Free energy of the Ising ferromagnet on the deltoidal trihexagonal lattice with two types of bond

The infinite deltoidal trihexagonal lattice has sites A to F in each cell (x,y). With a bare letter meaning cell 0, the bonds of type 1 are the translates of A–B, A–C, A–F(0,−1), B–D(−1,0), C–D and D–F; those of type 2 are the translates of B–E, B–E(0,−1), C–E, C–E(1,−1), E–F and E–F(−1,0). Each site has a spin + or −, and δᵢⱼ is 1 for equal spins and 0 otherwise. The Boltzmann weight has a factor 2^δᵢⱼ for each bond of type 1 and (3/2)^δᵢⱼ for each bond of type 2. Up to a shift of the energy's zero, that is H = −ΣJσᵢσⱼ with βJ₁ = 0.347 and βJ₂ = 0.203. Z sums these weights on a box of N sites with free boundaries. Bound p = lim (ln Z)/N, which is −βf per site.

Bounds are rounded outwards (lower ones down, upper ones up). Gaps and percentages come from the printed numbers.

Give the states +, − independent probabilities (3/4, 1/4) on A, B, C, D and F; (7/9, 2/9) on E. By Gibbs–Bogoliubov, p is at least any state's entropy plus its mean log weight, here 0.5569 + (5/8) ln 2 + (23/36) ln(3/2), so p ≥ 1.2491.

Order the sites by y, then x, then letter, and write the weight as a product of one factor W per site, which depends on that site and on a few earlier ones, its shield. Summing over the last site turns its W into a number R(shield), and so on backwards, so each site multiplies Z by between min R and max R. Moving a positive factor from some sites in one W to their translates in another leaves p unchanged, and can make R more even. Each site is numbered 0, and its shield 1, 2, … is the first k of its list, but always includes those before the semicolon, with which it interacts.
A: F(0,−1); D(−1,0), E(1,−1), E(0,−1), F(−1,0), F(1,−1), E(2,−1), E(−1,0), F(2,−1), E(3,−1)
B: A, D(−1,0), E(0,−1); F(−1,0), E(1,−1), E(−1,0), F(1,−1), E(2,−1), F(−2,0), F(2,−1)
C: A, E(1,−1); F(−1,0), B, F(1,−1), E(2,−1), E(−1,0), F(2,−1), E(3,−1), F(−2,0)
D: C; E(1,−1), F(1,−1), F(−1,0), B, E(2,−1), F(2,−1), E(−1,0), E(3,−1), F(3,−1)
E: C, B, F(−1,0); D, E(−1,0), E(2,−1), E(1,−1), F(1,−1), F(−2,0), F(2,−1)
F: E, D; E(2,−1), E(1,−1), F(1,−1), F(−1,0), F(2,−1), E(3,−1), E(−1,0), F(3,−1)
Shield states are listed up to reversing all spins.

With nothing moved, only the sites that interact with site 0 matter.
A: W = 2^δ₀₁, and R = 2 + 1 = 3 always.
B: W = 2^(δ₀₁ + δ₀₂) · (3/2)^δ₀₃, so R(+++) = 6 + 1 = 7, R(++−) = 4 + 3/2 = 11/2, R(+−+) = R(+−−) = 3 + 2 = 5.
C: W = 2^δ₀₁ · (3/2)^δ₀₂, so R(++) = 3 + 1 = 4, R(+−) = 2 + 3/2 = 7/2.
D: W = 2^δ₀₁, and R = 2 + 1 = 3 always.
E: W = (3/2)^(δ₀₁ + δ₀₂ + δ₀₃), so R(+++) = 27/8 + 1 = 35/8, R(++−) = R(+−+) = R(+−−) = 9/4 + 3/2 = 15/4.
F: W = 2^δ₀₂ · (3/2)^δ₀₁, so R(++) = 3 + 1 = 4, R(+−) = 3/2 + 2 = 7/2.
Hence 3 × 5 × 7/2 × 3 × 15/4 × 7/2 ≤ e^(6p) ≤ 3 × 7 × 4 × 3 × 35/8 × 4, and 1.272 ≤ p ≤ 1.399.

At k = 2, move factors from 1,2 of B to 0,2 of A and 2,3 of B to 0,2 of D.
A: W = 2^δ₀₁ · (5/4)^δ₀₂, so R(++) = 5/2 + 1 = 7/2, R(+−) = 2 + 5/4 = 13/4.
B: W = 2^(δ₀₁ + δ₀₂) · (3/2)^δ₀₃ · (4/5)^δ₁₂ · (6/7)^δ₂₃, so R(+++) = 144/35 + 24/35 = 24/5, R(++−) = 16/5 + 6/5 = 22/5, R(+−+) = 3 + 2 = 5, R(+−−) = 12/7 + 18/7 = 30/7.
C: W = 2^δ₀₁ · (3/2)^δ₀₂, so R(++) = 3 + 1 = 4, R(+−) = 2 + 3/2 = 7/2.
D: W = 2^δ₀₁ · (7/6)^δ₀₂, so R(++) = 7/3 + 1 = 10/3, R(+−) = 2 + 7/6 = 19/6.
E: W = (3/2)^(δ₀₁ + δ₀₂ + δ₀₃), so R(+++) = 27/8 + 1 = 35/8, R(++−) = R(+−+) = R(+−−) = 9/4 + 3/2 = 15/4.
F: W = 2^δ₀₂ · (3/2)^δ₀₁, so R(++) = 3 + 1 = 4, R(+−) = 3/2 + 2 = 7/2.
Hence 13/4 × 30/7 × 7/2 × 19/6 × 15/4 × 7/2 ≤ e^(6p) ≤ 7/2 × 5 × 4 × 10/3 × 35/8 × 4, and 1.268 ≤ p ≤ 1.386.

At k = 3, move factors from 1,2 of A to 3,0 of D; 1,2 of B to 0,2 of A; 2,3 of B to 0,2 of D; 1,2 of C to 0,3 of A and 1,2 of D to 0,2 of C.
A: W = 2^δ₀₁ · (13/14)^δ₁₂ · (5/4)^δ₀₂ · (7/6)^δ₀₃, so R(+++) = 65/24 + 13/14 = 611/168, R(++−) = 65/28 + 13/12 = 143/42, R(+−+) = 7/3 + 5/4 = 43/12, R(+−−) = 2 + 35/24 = 83/24.
B: W = 2^(δ₀₁ + δ₀₂) · (3/2)^δ₀₃ · (4/5)^δ₁₂ · (7/8)^δ₂₃, so R(+++) = 21/5 + 7/10 = 49/10, R(++−) = 16/5 + 6/5 = 22/5, R(+−+) = 3 + 2 = 5, R(+−−) = 7/4 + 21/8 = 35/8.
C: W = 2^δ₀₁ · (3/2)^δ₀₂ · (6/7)^δ₁₂ · (20/19)^δ₀₂, so R(+++) = R(++−) = 360/133 + 6/7 = 474/133, R(+−+) = R(+−−) = 2 + 30/19 = 68/19.
D: W = 2^δ₀₁ · (14/13)^δ₀₃ · (8/7)^δ₀₂ · (19/20)^δ₁₂, so R(+++) = 152/65 + 19/20 = 171/52, R(++−) = 76/35 + 133/130 = 2907/910, R(+−+) = 28/13 + 8/7 = 300/91, R(+−−) = 2 + 16/13 = 42/13.
E: W = (3/2)^(δ₀₁ + δ₀₂ + δ₀₃), so R(+++) = 27/8 + 1 = 35/8, R(++−) = R(+−+) = R(+−−) = 9/4 + 3/2 = 15/4.
F: W = 2^δ₀₂ · (3/2)^δ₀₁, so R(+++) = R(++−) = 3 + 1 = 4, R(+−+) = R(+−−) = 3/2 + 2 = 7/2.
Hence 143/42 × 35/8 × 474/133 × 2907/910 × 15/4 × 7/2 ≤ e^(6p) ≤ 611/168 × 5 × 68/19 × 300/91 × 35/8 × 4, and 1.284 ≤ p ≤ 1.372.

Next, arbitrary moved factors are optimized for each side separately, the lower one by a local search. The upper bound is then the Markov entropy decomposition, which replaces the entropy per site by that of a site given its shield. Gaps are relative to Δ = p − 1.2425, the gain over uniformly random states, which is 0.0845 at the midpoint of the best bounds.
k | shield states | p ≥ | p ≤ | gap/Δ | time
1 | 14 | 1.280 | 1.399 | 141% | 0.1 s
2 | 16 | 1.288 | 1.378 | 107% | 0.2 s
3 | 24 | 1.296 | 1.358 | 73% | 0.2 s
4 | 48 | 1.317 | 1.338 | 25% | 0.2 s
6 | 192 | 1.3257 | 1.3284 | 3.2% | 0.4 s
8 | 768 | 1.32673 | 1.32734 | 0.72% | 5 s
10 | 3,072 | 1.32693 | 1.32715 | 0.26% | 20 s

The Bethe approximation, 1.3218, lies 6.1% of Δ below the best lower bound. At k = 6, the upper bound is 1.399 with nothing moved, no better with one-site factors, 1.3287 with pairs, no better with triples and 1.3284 with four-site factors, as with all factors.

The local distribution that attains the k = 10 upper bound has, uncertified, ⟨δᵢⱼ⟩ = 0.683 on type 1 and ⟨δᵢⱼ⟩ = 0.628 on type 2, against 0.625 and 0.639 in the product state. With the weight (3/2)^(δᵢⱼ) changed to w^(δᵢⱼ), the bounds on p are these.
w | product state ≥ | k = 6 ≥ | k = 6 ≤
8/7 | 1.106 | 1.16800 | 1.16833
5/4 | 1.151 | 1.21763 | 1.21829
4/3 | 1.183 | 1.2548 | 1.2560
3/2 | 1.249 | 1.3257 | 1.3284
5/3 | 1.323 | 1.3922 | 1.3975
2 | 1.473 | 1.513 | 1.528
3 | 1.850 | 1.8585 | 1.8671